Two bosons in a quartic double well, in one dimension

Two bosons (ħ = m = 1) move in the continuum on the whole line, in the potential v(x) = 0.1x⁴ − 0.2x². They have the softened dipolar repulsion w(r) = 0.5/(r² + 1)^(3/2). E is the lowest level, and E′ the second level.

Bounds, including those on v, orbital energies and Onsager's cost, are rounded outwards (lower ones down, upper ones up); a tiny safety margin can shift even round values. Gaps come from the printed numbers.

Cutting the line at ±4 with Neumann conditions can only lower E, and v ≥ 22.399 outside. With one or two particles out there, their repulsion dropped and the rest bounded as below, the energy is at least 0.169 + 22.399 = 22.568 or 2 × 22.399 = 44.798. So a lower bound for |x| < 4 holds on the whole line, up to 22.568.

Inside the cuts, orbitals 1 to 3 have energies of at least 0.169, 0.776, 1.735. Dropping w gives E ≥ 2 × 0.169 = 0.338.

Onsager: w is positive definite, so the two particles with countercharges 0.8 and 0.8 at −0.75 and 0.75 have energy ≥ 0, self-terms included. In place of their repulsion, v gains 0.8w(|x + 0.75|) + 0.8w(|x − 0.75|), at a cost of ½(2 + 0.8² + 0.8²)w(0) + 0.64w(1.5) ≤ 0.875. The new levels inside the cuts give E ≥ 2 × 0.560 − 0.875 = 0.245, worse than dropping w.

A preliminary trial state gives E ≤ 0.57. Bazley's inequality w ≥ P[P(w + c)⁻¹P]⁻¹P − c holds for any projection P and shift c > 0. If P keeps the orbital products with energy under the cutoff 0.57 + c, all others stay at or above 0.57, and a finite matrix gives the bound. For the orbitals (1,1) alone, ⟨w⟩ ≈ 0.238 would become 1/1.098 − 0.7 ≈ 0.211 at c = 0.7. The cutoff 1.27 keeps (1,1) and (1,2), where 1/(w + 0.7) ≈ [[1.098, 0], [0, 1.046]]. From unrounded entries and orbital energies, H becomes [[0.550, 0], [0, 1.202]], which gives 0.550. The final trial state's main configurations in the first eight orbitals have these uncertified weights.
orbitals | energy | in that matrix's lowest state | in the final trial state
(1,1) | 2 × 0.169 = 0.338 | 1.0000 | 0.9892
(2,2) | 2 × 0.776 = 1.552 | left out | 0.0074
(1,3) | 0.169 + 1.735 = 1.904 | left out | 0.0028
(3,3) | 2 × 1.735 = 3.470 | left out | 0.0003
all others | – | under 0.0005 | 0.0003

Rayleigh–Ritz with walls at ±4 gives upper bounds, and gaps are relative to w's effect, 0.224.
c | cutoff | Neumann states | lower | upper | gap | time
0.7 | 1.27 | 2 | 0.550 | 0.578 | 13% | 30 ms
3 | 3.57 | 7 | 0.5616 | 0.5633 | 0.76% | 30 ms
7 | 7.57 | 18 | 0.56210 | 0.56228 | 0.080% | 40 ms
15 | 15.57 | 49 | 0.5621450 | 0.5621539 | 0.0040% | 40 ms
So 0.5621450 ≤ E ≤ 0.5621539. The trial state has ⟨w⟩ ≈ 0.208 and largest natural occupations 1.984, 0.015, 0.001, under 0.001.

The same method encloses the other states.
state | bound without w (inside the cuts) | main orbitals and weight | lower | upper | minus E
second level | 0.945 | (1,2), 99% | 1.217035 | 1.217048 | [0.6548811, 0.6549030]
third level | 1.552 | (2,2), 95% | 1.729757 | 1.729778 | [1.1676031, 1.1676330]

Other repulsions give:
w | E | E′ − E
0.05/(r² + 1)^(3/2) | [0.36259, 0.36260] | [0.61164, 0.61167]
0.125/(r² + 1)^(3/2) | [0.39756, 0.39757] | [0.61828, 0.61830]
0.25/(r² + 1)^(3/2) | [0.45435, 0.45436] | [0.62984, 0.62987]
0.75/(r² + 1)^(3/2) | [0.66205, 0.66206] | [0.68234, 0.68237]